Raising a lower bound with batches of operators: 3 electrons in 4 orbitals of the radical B=[C]C

The radical C₂H₄B (SMILES B=[C]C, with its heavy atoms numbered from the left). Bond lengths in Å: B–C2 1.35. We keep 3 electrons in 4 atom-centred combinations of ROHF/6-31G orbitals of the doublet, and freeze the other 18. They are 1 = sp(B→C2), 2 = sp(C2→B), 3 = p(B), 4 = p(C2).

Let a_p and b_p remove an up and a down electron from orbital p, and E_pq = a_p†a_q + b_p†b_q. Then H = Σ h_pq E_pq + ½ Σ (pq|rs) (E_pq E_rs − δ_qr E_ps) is defined by these rounded integrals, with h_pq = h_qp and (pq|rs) = (qp|rs) = (rs|pq). Any others are set to zero. That can drop small repulsion integrals, apart from their mean field, which we add to h. With that and the rounding, this H is only a model of the active space. Energies are in millihartree.
h11 = −1070, h22 = −1520, h33 = −994, h44 = −1248, h12 = −647, h34 = −130
(11|11) = 639, (11|22) = 523, (11|33) = 499, (11|44) = 389, (22|22) = 903, (22|33) = 379, (22|44) = 636, (33|33) = 497, (33|44) = 309, (44|44) = 604
(12|12) = 13, (13|13) = 73, (14|14) = 6, (23|23) = 2, (24|24) = 88, (34|34) = 6
(11|12) = 18, (22|12) = −6, (22|34) = −9, (33|12) = 3, (33|34) = −6, (44|12) = −9, (44|34) = −12
(12|34) = 5, (13|14) = 12, (13|23) = 4, (13|24) = 26, (14|23) = 2, (14|24) = 8, (23|24) = 3

E₀ is the lowest energy of this finite-basis H for 3 electrons with total spin 1/2. ⟨H⟩ is linear in the moments γ_pq = ⟨E_pq⟩ and Γ(pq|rs) = ⟨E_pq E_rs⟩ − δ_qr γ_ps, the spin-free one- and two-electron reduced density matrices (RDMs). As H is real, we can take the state to be real, with γ_pq = γ_qp and Γ(pq|rs) = Γ(rs|pq) = Γ(qp|sr). Minimizing ⟨H⟩ over all values of the moments that meet a chosen set of necessary conditions is a semidefinite program, and gives a lower bound (the variational 2-RDM method, or bootstrap).

Our operators are the excitations E_pq, the triplet excitations M_pq = √6 b_p†a_q, the singlet pairs S_pq = b_q a_p + b_p a_q, the triplet pairs T_pq = √6 a_q a_p, the hole pairs S† and T†, and c_p = √2 a_p and c†. The square roots only clear fractions. Averaging a state over all directions of its spin leaves γ and Γ unchanged, so we always do so, for trial states too. Then γ and Γ determine the averages of our operators' products, through ⟨a_p†a_q⟩ = γ_pq/2, ⟨a_p†b_r†b_s a_q⟩ = [2Γ(pq|rs) + Γ(ps|rq)]/6 and ⟨a_p†a_r†a_s a_q⟩ = [Γ(pq|rs) − Γ(ps|rq)]/6, and the same with a and b exchanged.

The N-representability conditions that we impose are:
- Sum rules, two for the number of electrons and one for the total spin: Σ γ_pp = 3, Σ_r Γ(pq|rr) = 2γ_pq and Σ Γ(pq|qp) = 0.
- The square O†O has ⟨O†O⟩ ≥ 0 for every real combination O of the operators in a chosen basis, so that their moment matrix ⟨A†B⟩ is positive semidefinite. It has a block for each type of operator, and the constant 1 counts as type E. Complete blocks give the P (S, T), Q (S†, T†) and G (E, M) conditions.

For a cubic operator O, the three-body terms cancel in the anticommutator {O†, O} = O†O + OO†, which we take as its square. So ⟨{O†, O}⟩ ≥ 0 is one more condition on the same moments (Erdahl). Cubic operators in the basis get blocks of their own, with entries ⟨{A†, B}⟩. The blocks Ec and Ma hold the products E_pq c_r (spin 1/2) and M_pq a_r (spin 3/2), and if complete they give the T2 condition. Sc and Ta hold S_pq c_r (spin 1/2) and T_pq a_r (spin 3/2), and give T1. Not all are independent, as S_pq c_r + S_qr c_p + S_rp c_q = 0.

This H is small enough to diagonalize, so we do that first. To make a trial state, we take the main kets of the exact lowest state, and optimize and round their amplitudes. This trial state, which we don't normalize, gives an upper bound. In its kets, pq creates the singlet pair a_p†b_q† + a_q†b_p†, pp creates a_p†b_p†, and a lone p creates a_p†.
ψ = 200|12 4⟩ + 199|22 4⟩ + 172|22 3⟩ + 160|11 4⟩ + 144|12 3⟩ + 95|11 3⟩ + 7|24 1⟩ − 7|44 3⟩ + 5|13 2⟩ − 5|33 4⟩
Its energy is U ≈ −3633.339, and its correlation energy, counted from the determinant of its most occupied natural orbitals, is 13.3. The orbitals hold 0.84, 1.16, 0.36 and 0.64 electrons. By the gap we mean U minus the lower bound, and by a gain or loss a rise or fall of the lower bound. We also use E₀ to judge our progress and decide when to stop.

We start with every linear and quadratic operator in the basis. The bound is then −3634.452.

For a large molecule, one solve for each operator is too slow, so here we add batches of up to 6. A candidate is an operator or small group that would give its block a negative eigenvalue at the minimizer, and its square is that of the lowest eigenvector. In each round we shortlist up to 80 candidates, by cheap estimates that use ψ. Choices are made before rounding, and ties or very near ties are broken arbitrarily. Gains, losses and computed bounds follow from the rounded gaps, so a very small gain or loss shows as zero. Moments, matrix entries, weights and other diagnostics are each rounded from unrounded values, so they can disagree in the last digits, or show as zero when small. Numbers are computed in floating point unless they are called proved. Proved bounds are rounded outwards, and the windows between them come from the printed numbers, as do percentages. By the minimizer we mean the optimal moments, taken near their analytic centre if they aren't unique.

If a square averages to −v at the minimizer, forcing it up to zero should raise the bound by about kv²/2, where k is its stiffness. A new operator often gains more than that, since it allows other squares too. One extra solve gives the stiffness of every square: 1/k = gᵀ(∇²Φ)⁻¹g, where g is the gradient of that average with respect to the independent moments, and Φ = −μ Σ log det is the interior-point solver's barrier, summed over the blocks and scalar inequalities, at the central path's point with μ = gap/200.

Candidates can overlap, if they push the minimizer the same way. With C_ij = g_iᵀ(∇²Φ)⁻¹g_j, the overlap of two is C_ij/√(C_ii C_jj), and a batch's joint estimate is the maximum of w·v − wᵀCw/2 over weights w ≥ 0. We fill batches in several ways: by violation per operator, by estimate per operator, by whatever adds most to the joint estimate per operator, and by estimate within each of the two most promising blocks, if that gives a full batch that is new. To offset the factors √6, we divide the violations in blocks Ma and Ta by 1.5 before comparing them. We then solve again for each batch and keep the best. The gains of single candidates and pairs are shown only for comparison, and the pairs are mostly those with the lowest and highest overlaps.

The dual solution is a certificate: it writes ⟨H⟩ as the bound plus nonnegative terms, such as weighted squares. A term's slack is its value in ψ, so the slacks add up to the gap and show where the bound, or ψ, falls short. In a tight certificate, an operator's square can therefore have a large weight only if the operator nearly annihilates ψ. A certificate's split into squares isn't unique, so squares that we quote in different places can come from different splits.

Round 1. The gap is 1.113.
Slack in each block or other part of the certificate, leaving out any that rounds to zero: E 0.20, M 0.22, S 0.35, S† 0.11, T 0.23.
Terms with most slack, taking at most one from each block: the square of S24 − 0.71 S13 − 0.45 S14 − 0.14 S23 with weight 70 has 0.27; the square of T12 + 0.06 T34 with weight 258 has 0.23; the square of M11 + 0.8 M22 − 0.27 M43 + 0.22 M33 + … with weight 33 has 0.12.
The candidates in any of the batches:
add | lowest eigenvector of the enlarged matrix | eigenvalue −v | eigenvector's square in ψ | k | kv²/2 | gain
E31c2, E32c1, E41c2, E42c1 | 0.6 E42c1 − 0.5 E41c2 − 0.4 E31c2 + 0.4 E32c1 | −0.0071 | 0.0020 | 24000 | 0.60 | 0.473
M11a4, M22a3, M31a2, M41a2 | 0.7 M41a2 − 0.7 M31a2 − 0.03 M11a4 − 0.025 M22a3 | −0.0034 | 0.00015 | 93000 | 0.54 | 0.376
M21a2, M41a4 | M21a2 − 0.04 M41a4 | −0.0015 | 0.0019 | 52000 | 0.059 | 0.061
S13c2, S14c2, S23c1, S24c1 | 0.6 S24c1 − 0.5 S14c2 − 0.4 S13c2 + 0.4 S23c1 | −0.0062 | 0.0019 | 30000 | 0.58 | 0.361
S14c2, S24c1 | 0.8 S24c1 − 0.7 S14c2 | −0.0029 | 0.0023 | 26000 | 0.11 | 0.090
T12a3, T12a4 | 0.7 T12a4 − 0.7 T12a3 | −0.0023 | 0.00005 | 260000 | 0.69 | 0.192
Some pairs of them:
one | other | overlap | gain from both
E31c2, E32c1, E41c2, E42c1 | M11a4, M22a3, M31a2, M41a2 | 0.69 | 0.544
E31c2, E32c1, E41c2, E42c1 | S13c2, S14c2, S23c1, S24c1 | 0.86 | 0.475
M11a4, M22a3, M31a2, M41a2 | M21a2, M41a4 | −0.24 | 0.461
M11a4, M22a3, M31a2, M41a2 | S14c2, S24c1 | −0.11 | 0.524
The batches:
filled by | candidates | sum of estimates | joint estimate | gain
most violated | E31c2, E32c1, E41c2, E42c1; S14c2, S24c1 | 0.71 | 0.62 | 0.473
highest estimates | T12a3, T12a4; E31c2, E32c1, E41c2, E42c1 | 1.29 | 0.81 | 0.509
best joint estimate | T12a3, T12a4; S13c2, S14c2, S23c1, S24c1 | 1.27 | 0.90 | 0.399
block Ma only | M11a4, M22a3, M31a2, M41a2; M21a2, M41a4 | 0.599 | 0.72 | 0.461
We keep E31c2, E32c1, E41c2, E42c1, T12a3 and T12a4. To see why E42c1 and E41c2 go together, note that E42c1|12 4⟩ = E41c2|12 4⟩ and E42c1|24 1⟩ = −2 E41c2|12 4⟩. In ψ, |12 4⟩ and |24 1⟩ have amplitudes 200 and 7, so they cancel in E42c1 − 0.93 E41c2. Its square averages to 0.0050 in ψ, against 0.49 for E42c1 alone. The new certificate has E41c2 in the square of E42c1 − 0.9 E41c2 − 0.68 E31c2 + 0.65 E32c1, with weight 32, and its cross terms with E41c2 supply 57 of the coefficient 88 of Γ(24|42) in ⟨H⟩.

Round 2. The gap is 0.604.
Slack by part: E 0.08, M 0.03, S 0.10, S† 0.08, T 0.18, Ec 0.13.
The candidates in any of the batches:
add | eigenvector | −v | in ψ | k | kv²/2 | gain
E23c1 | 0.6 E42c1 − 0.6 E41c2 − 0.4 E31c2 − 0.008 E23c1 + … | −0.000093 | 0.0015 | 1200000 | 0.005 | 0.007
E24c1 | 0.6 E42c1 − 0.6 E41c2 − 0.4 E31c2 + 0.009 E24c1 + … | −0.00012 | 0.0016 | 970000 | 0.007 | 0.008
M11a4, M22a3, M31a2, M41a2 | 0.7 M41a2 − 0.7 M31a2 − 0.03 M11a4 − 0.03 M22a3 | −0.0015 | 0.00026 | 110000 | 0.12 | 0.095
S22c1, S33c2, S34c2, S44c2 | 0.8 S22c1 − 0.4 S34c2 − 0.4 S44c2 − 0.2 S33c2 | −0.0028 | 0.0020 | 13000 | 0.051 | 0.063
Some pairs of them:
one | other | overlap | gain from both
E23c1 | E24c1 | 0.89 | 0.014
E23c1 | S22c1, S33c2, S34c2, S44c2 | 0.39 | 0.064
E24c1 | M11a4, M22a3, M31a2, M41a2 | −0.21 | 0.103
The batches:
filled by | candidates | sum of estimates | joint estimate | gain
most violated | S22c1, S33c2, S34c2, S44c2; E24c1; E23c1 | 0.063 | 0.053 | 0.068
highest estimates | M11a4, M22a3, M31a2, M41a2; E24c1; E23c1 | 0.132 | 0.14 | 0.107
best joint estimate | M11a4, M22a3, M31a2, M41a2; E24c1; E23c1 | 0.132 | 0.14 | 0.107
We keep E23c1, E24c1, M11a4, M22a3, M31a2 and M41a2.

Round 3. The gap is 0.497.
The candidates in any of the batches:
add | eigenvector | −v | in ψ | k | kv²/2 | gain
E11c4, E14c1, E22c4, E24c2 | 0.6 E24c2 + 0.6 E14c1 − 0.3 E42c1 + 0.3 E22c4 + … | −0.0016 | 0.00051 | 110000 | 0.14 | 0.103
E32c2, E42c2 | 0.8 E42c1 − 0.5 E41c2 + 0.3 E32c2 − 0.3 E31c2 + … | −0.00060 | 0.0013 | 110000 | 0.020 | 0.017
M11a3 | 0.6 M22a3 + 0.6 M11a3 + 0.4 M31a2 − 0.4 M41a2 + … | −0.00034 | 0.0012 | 120000 | 0.007 | 0.013
M12a3 | 0.7 M31a2 − 0.7 M41a2 + 0.04 M11a4 − 0.019 M12a3 + … | −0.00020 | 0.00015 | 720000 | 0.014 | 0.015
M21a4 | 0.7 M31a2 − 0.7 M41a2 + 0.014 M21a4 + … | −0.00018 | 0.00014 | 840000 | 0.014 | 0.014
M22a4 | 0.6 M11a4 + 0.6 M22a4 − 0.4 M41a2 + 0.4 M31a2 + … | −0.0011 | 0.00060 | 92000 | 0.056 | 0.077
S11c2, S33c2, S34c2, S44c1 | 0.7 S11c2 + 0.6 S34c2 − 0.4 S44c1 + 0.2 S33c2 | −0.0048 | 0.0011 | 4400 | 0.051 | 0.038
S12c4, S24c1 | 0.9 S24c1 + 0.4 S12c4 | −0.00045 | 0.00060 | 160000 | 0.016 | 0.011
Some pairs of them:
one | other | overlap | gain from both
E11c4, E14c1, E22c4, E24c2 | S12c4, S24c1 | 0.77 | 0.103
M11a3 | S11c2, S33c2, S34c2, S44c1 | 0.03 | 0.050
M12a3 | M21a4 | 0.96 | 0.015
S11c2, S33c2, S34c2, S44c1 | S12c4, S24c1 | −0.31 | 0.064
The batches:
filled by | candidates | sum of estimates | joint estimate | gain
most violated | S11c2, S33c2, S34c2, S44c1; M22a4; M11a3 | 0.114 | 0.095 | 0.160
highest estimates | M22a4; E11c4, E14c1, E22c4, E24c2; M12a3 | 0.210 | 0.14 | 0.174
best joint estimate | M22a4; E11c4, E14c1, E22c4, E24c2; M21a4 | 0.210 | 0.15 | 0.174
block Ec only | E11c4, E14c1, E22c4, E24c2; E32c2, E42c2 | 0.160 | 0.13 | 0.135
block Sc only | S11c2, S33c2, S34c2, S44c1; S12c4, S24c1 | 0.067 | 0.10 | 0.064
We keep E11c4, E14c1, E22c4, E24c2, M21a4 and M22a4. Note that E24c2|22 4⟩ = −0.5 E22c4|22 4⟩. So this ket of ψ is annihilated by E24c2 + 0.5 E22c4. Its square averages to 0.76 in ψ, against 1.6 for E24c2 alone. The new certificate has E22c4 in the square of E24c2 + 0.94 E14c1 − 0.62 E42c1 + 0.5 E22c4 + …, with weight 41.

Round 4. The gap is 0.323.
The candidates in any of the batches:
add | eigenvector | −v | in ψ | k | kv²/2 | gain
E21c3 | 0.6 E24c2 + 0.5 E14c1 − 0.3 E42c1 + 0.006 E21c3 + … | −0.000040 | 0.00019 | 5700000 | 0.005 | 0.005
E32c2, E42c2 | 0.6 E42c1 − 0.3 E24c2 − 0.3 E32c1 + 0.3 E32c2 + … | −0.00030 | 0.00040 | 120000 | 0.005 | 0.009
M11a3, M21a3 | 0.7 M41a2 − 0.4 M11a3 + 0.4 M11a4 + 0.4 M21a3 + … | −0.0019 | 0.00039 | 20000 | 0.036 | 0.103
M12a4 | 0.8 M41a2 − 0.5 M31a2 − 0.2 M12a4 − 0.2 M21a4 + … | −0.0010 | 0.00067 | 35000 | 0.018 | 0.025
M21a3 | 0.8 M41a2 + 0.3 M22a3 + 0.3 M21a3 + 0.2 M11a4 + … | −0.0011 | 0.00056 | 28000 | 0.017 | 0.014
S11c2, S33c2, S34c2, S44c1 | 0.7 S11c2 + 0.6 S34c2 − 0.3 S44c1 + 0.2 S33c2 | −0.0033 | 0.0010 | 9700 | 0.053 | 0.040
Some pairs of them:
one | other | overlap | gain from both
E21c3 | M11a3, M21a3 | 0.09 | 0.106
E32c2, E42c2 | M12a4 | −0.14 | 0.039
M11a3, M21a3 | S11c2, S33c2, S34c2, S44c1 | 0.69 | 0.109
M21a3 | S11c2, S33c2, S34c2, S44c1 | 0.71 | 0.042
The batches:
filled by | candidates | sum of estimates | joint estimate | gain
most violated | S11c2, S33c2, S34c2, S44c1; M21a3; M12a4 | 0.088 | 0.059 | 0.048
highest estimates | M11a3, M21a3; M12a4; E21c3; E32c2, E42c2 | 0.064 | 0.046 | 0.142
best joint estimate | M11a3, M21a3; S11c2, S33c2, S34c2, S44c1 | 0.089 | 0.055 | 0.109
We keep E21c3, E32c2, E42c2, M11a3, M12a4 and M21a3.

Round 5. The gap is 0.181.
Terms with most slack: the square of E22 − 0.9 E21 − 0.71 E11 + 0.66 E12 + … with weight 242 has 0.078; the square of S12† + 0.67 S22† + 0.45 S11† + 0.15 S34† + … with weight 86 has 0.044; the square of E42c1 − E24c2 − 0.94 E14c1 − 0.63 E41c2 + … with weight 31 has 0.029.
The candidates in any of the batches:
add | eigenvector | −v | in ψ | k | kv²/2 | gain
E13c1 | 0.5 E24c2 − 0.5 E42c1 + 0.5 E14c1 + 0.03 E13c1 + … | −0.000018 | 0.00022 | 9600000 | 0.002 | 0.002
E14c2 | 0.5 E42c1 − 0.5 E24c2 − 0.5 E14c1 + 0.03 E14c2 + … | −0.000023 | 0.00030 | 1600000 | <0.001 | 0.002
E31c1 | 0.5 E42c1 − 0.5 E24c2 − 0.5 E14c1 + 0.04 E31c1 + … | −0.000011 | 0.00019 | 5500000 | <0.001 | 0.001
M12a3 | 0.6 M22a3 − 0.5 M12a3 + 0.4 M12a4 + 0.3 M21a3 + … | −0.00062 | 0.00029 | 47000 | 0.009 | 0.010
S22c1, S33c2, S34c1, S44c1 | 0.8 S22c1 + 0.5 S34c1 + 0.3 S44c1 − 0.2 S33c2 | −0.0021 | 0.00076 | 8200 | 0.018 | 0.018
Some pairs of them:
one | other | overlap | gain from both
E13c1 | S22c1, S33c2, S34c1, S44c1 | 0.29 | 0.019
E14c2 | M12a3 | 0.64 | 0.011
E14c2 | S22c1, S33c2, S34c1, S44c1 | 0.36 | 0.018
E31c1 | M12a3 | −0.60 | 0.018
The batches:
filled by | candidates | sum of estimates | joint estimate | gain
most violated | S22c1, S33c2, S34c1, S44c1; M12a3; E14c2 | 0.027 | 0.028 | 0.036
highest estimates | M12a3; S22c1, S33c2, S34c1, S44c1; E13c1 | 0.029 | 0.028 | 0.033
best joint estimate | M12a3; E31c1; S22c1, S33c2, S34c1, S44c1 | 0.027 | 0.037 | 0.041
We keep E31c1, M12a3, S22c1, S33c2, S34c1 and S44c1.

Round 6. The gap is 0.140.
Slack by part: E 0.062, S 0.013, S† 0.017, Ec 0.022, Ma 0.015, Sc 0.011.
The candidates in any of the batches:
add | eigenvector | −v | in ψ | k | kv²/2 | gain
E14c2 | 0.6 E42c1 − 0.4 E24c2 − 0.4 E14c1 − 0.03 E14c2 + … | −0.000023 | 0.00017 | 8800000 | 0.002 | 0.002
E34c3, E44c3 | 0.6 E42c1 − 0.4 E24c2 − 0.4 E14c1 − 0.3 E41c2 + … | −0.000036 | 0.00017 | 11000000 | 0.007 | 0.004
E34c4, E44c4 | 0.6 E42c1 − 0.4 E24c2 − 0.3 E14c1 − 0.3 E41c2 + … | −0.000026 | 0.00020 | 8700000 | 0.003 | 0.003
E41c1 | 0.5 E32c1 − 0.4 E42c1 − 0.4 E31c2 − 0.3 E41c1 + … | −0.00012 | 0.000061 | 710000 | 0.005 | 0.006
M33a4 | 0.5 M12a3 − 0.5 M22a3 − 0.4 M12a4 − 0.01 M33a4 + … | −0.00010 | 0.000064 | 1400000 | 0.007 | 0.005
M43a4 | 0.5 M12a3 − 0.5 M22a3 − 0.4 M12a4 − 0.008 M43a4 + … | −0.00011 | 0.000064 | 1300000 | 0.008 | 0.006
S11c2 | 0.8 S22c1 − 0.5 S11c2 + 0.3 S34c1 + 0.2 S44c1 + … | −0.00082 | 0.00045 | 120000 | 0.040 | 0.032
S11c2, S34c2 | 0.7 S11c2 − 0.5 S22c1 + 0.4 S34c2 − 0.3 S44c1 + … | −0.0021 | 0.00064 | 10000 | 0.022 | 0.043
S13c4 | 0.9 S22c1 + 0.4 S34c1 + 0.3 S44c1 − 0.007 S13c4 + … | −0.000045 | 0.00048 | 530000 | 0.001 | 0.001
S14c3 | 0.9 S22c1 + 0.4 S34c1 + 0.3 S44c1 + 0.007 S14c3 + … | −0.000045 | 0.00048 | 540000 | 0.001 | 0.001
S33c1 | 0.9 S22c1 + 0.3 S34c1 − 0.3 S33c2 − 0.1 S33c1 + … | −0.00038 | 0.00026 | 200000 | 0.014 | 0.009
S34c2 | 0.9 S22c1 + 0.3 S34c1 + 0.3 S44c1 − 0.1 S34c2 + … | −0.000067 | 0.00077 | 220000 | <0.001 | 0.001
S44c2 | 0.9 S22c1 + 0.2 S34c1 − 0.2 S44c2 − 0.1 S33c2 + … | −0.00014 | 0.00048 | 220000 | 0.002 | 0.003
Some pairs of them:
one | other | overlap | gain from both
E14c2 | S33c1 | 0.02 | 0.012
M33a4 | M43a4 | 1.00 | 0.006
M33a4 | S44c2 | −0.49 | 0.012
S13c4 | S14c3 | 1.00 | 0.001
The batches:
filled by | candidates | sum of estimates | joint estimate | gain
most violated | S11c2, S34c2; S33c1; S44c2; E41c1; M43a4 | 0.051 | 0.054 | 0.062
highest estimates | S11c2; S33c1; M43a4; M33a4; E41c1; E14c2 | 0.076 | 0.057 | 0.048
best joint estimate | S11c2; M33a4; E34c3, E44c3; S44c2; S33c1 | 0.070 | 0.061 | 0.050
block Sc only | S11c2; S33c1; S44c2; S13c4; S14c3; S34c2 | 0.058 | 0.041 | 0.048
block Ec only | E41c1; E34c3, E44c3; E14c2; E34c4, E44c4 | 0.017 | 0.011 | 0.016
We keep E41c1, M43a4, S11c2, S33c1, S34c2 and S44c2. Note that E41c1|11 4⟩ = E42c2|22 4⟩. These kets have amplitudes 160 and 199 in ψ, so they cancel in E41c1 − 0.8 E42c2. Its square averages to 0.040 in ψ, against 0.38 for E41c1 alone. The new certificate has E41c1 in the square of E42c1 − 0.78 E41c2 − 0.64 E32c1 − 0.52 E42c2 + 0.49 E41c1 + …, with weight 15.

Round 7. The gap is 0.078.
The candidates in any of the batches:
add | eigenvector | −v | in ψ | k | kv²/2 | gain
E11c3 | 0.5 E31c2 − 0.4 E32c1 − 0.4 E31c1 − 0.012 E11c3 + … | −0.000033 | 0.000079 | 3800000 | 0.002 | 0.001
E12c3 | 0.5 E32c1 − 0.5 E31c2 − 0.3 E42c1 + 0.004 E12c3 + … | −0.000040 | 0.000025 | 5200000 | 0.004 | 0.002
E12c4, E22c3 | 0.5 E31c2 − 0.5 E32c1 − 0.4 E31c1 + 0.3 E41c1 + … | −0.000052 | 0.000027 | 4200000 | 0.006 | 0.003
E13c2 | 0.5 E32c1 − 0.5 E31c2 + 0.3 E31c1 − 0.008 E13c2 + … | −0.000033 | 0.000036 | 4800000 | 0.003 | 0.002
E23c2 | 0.5 E32c1 − 0.5 E31c2 + 0.3 E31c1 − 0.008 E23c2 + … | −0.000038 | 0.000029 | 5000000 | 0.004 | 0.002
M33a4 | 0.4 M12a3 − 0.4 M22a3 − 0.3 M12a4 + 0.016 M33a4 + … | −0.0000034 | 0.000046 | 8100000 | <0.001 | 0.000
S13c4 | 0.6 S11c2 − 0.4 S44c2 − 0.3 S22c1 + 0.03 S13c4 + … | −0.000042 | 0.000029 | 91000 | <0.001 | 0.000
S14c3 | 0.6 S11c2 − 0.4 S44c2 − 0.3 S34c1 − 0.03 S14c3 + … | −0.000042 | 0.000029 | 95000 | <0.001 | 0.000
S23c4 | 0.7 S11c2 − 0.4 S44c2 − 0.3 S34c2 − 0.03 S23c4 + … | −0.000033 | 0.000016 | 130000 | <0.001 | 0.000
S24c3 | 0.7 S11c2 − 0.4 S44c2 − 0.3 S44c1 + 0.03 S24c3 + … | −0.000034 | 0.000017 | 120000 | <0.001 | 0.000
Some pairs of them:
one | other | overlap | gain from both
E12c4, E22c3 | M33a4 | 0.05 | 0.003
M33a4 | S13c4 | −0.01 | 0.001
S13c4 | S14c3 | 1.00 | 0.000
S23c4 | S24c3 | 1.00 | 0.000
The batches:
filled by | candidates | sum of estimates | joint estimate | gain
most violated | S13c4; S14c3; E12c3; E23c2; S24c3; S23c4 | 0.008 | 0.004 | 0.003
highest estimates | E12c3; E23c2; E12c4, E22c3; E13c2; E11c3 | 0.019 | 0.006 | 0.008
best joint estimate | E12c3; E12c4, E22c3; S14c3; M33a4; E23c2 | 0.014 | 0.006 | 0.004
We keep E11c3, E12c3, E12c4, E13c2, E22c3 and E23c2.

With 42 operators added, the bound is −3633.409 and the gap is 0.070. We stop here, because we find too few candidates to choose between batches.

To judge what completing one block would gain, we can add up kv²/2 over the negative eigenvectors that it would have at the last minimizer:
block | lowest eigenvalue | Σ kv²/2 | gain
Ec | −0.00021 | 0.028 | 0.042
Ma | −0.000087 | 0.002 | 0.005
Sc | −0.000087 | 0.001 | 0.002
Ta | 0 | 0 | 0.000
Completing every cubic block would leave a gap of 0.028.

Call an orbital full if it holds over 1.5 electrons in ψ, empty if under 0.5, and otherwise half-full. This is what the bound loses when a whole class of operators is taken out of the basis, leaving aside the constant and any linear operators:
block | takes electrons from | puts them into | operators | loss
Ec | empty, half-full | half-full | 7 | 0.027
Ec | half-full, half-full | half-full | 10 | 0.085
Ec | half-full, half-full | empty | 4 | 0.022
Ma | empty, half-full | half-full | 5 | 0.167
Ma | half-full, half-full | half-full | 5 | 0.217
Ma | half-full, half-full | empty | 1 | 0.001
Sc | half-full, half-full, half-full | – | 4 | 0.063
Sc | empty, empty, half-full | – | 2 | 0.063
Sc | empty, half-full, half-full | – | 2 | 0.062
Ta | empty, half-full, half-full | – | 1 | 0.000
Ta | half-full, half-full, half-full | – | 1 | 0.000

The sum-of-squares certificate for the conditions that we chose, rounded to rational numbers and verified in exact arithmetic, proves E₀ ≥ −3633.409. These are some of its main squares:
weight | operator | slack
255 | E22 − 0.89 E21 − 0.68 E11 + 0.64 E12 + … | 0.051
151 | S12 − 0.65 S11 − 0.48 S22 + 0.29 S34 + … | 0.001
76 | M11a4 − 0.85 M11a3 + 0.57 M22a4 − 0.38 M41a2 + … | 0.001
32 | E42c1 − 0.78 E24c2 − 0.69 E14c1 − 0.6 E41c2 + … | 0.006
24 | M22a3 − 0.87 M12a3 − 0.83 M22a4 + 0.7 M12a4 + … | 0.002
18 | E31c2 − 0.69 E31c1 − 0.68 E32c1 + 0.62 E24c2 + … | 0.003
Note that E31c2|12 4⟩ = E32c1|12 4⟩. So this ket of ψ is annihilated by E31c2 − E32c1. Its square averages to 0.0060 in ψ, against 0.51 for E31c2 alone.

With the trial state, we have proved −3633.409 ≤ E₀ ≤ −3633.338, a window of 0.071, or 0.53% of ψ's correlation energy. Our earlier diagonalization gave E₀ ≈ −3633.343, so the lower bound is off by 0.066 and the upper by 0.005.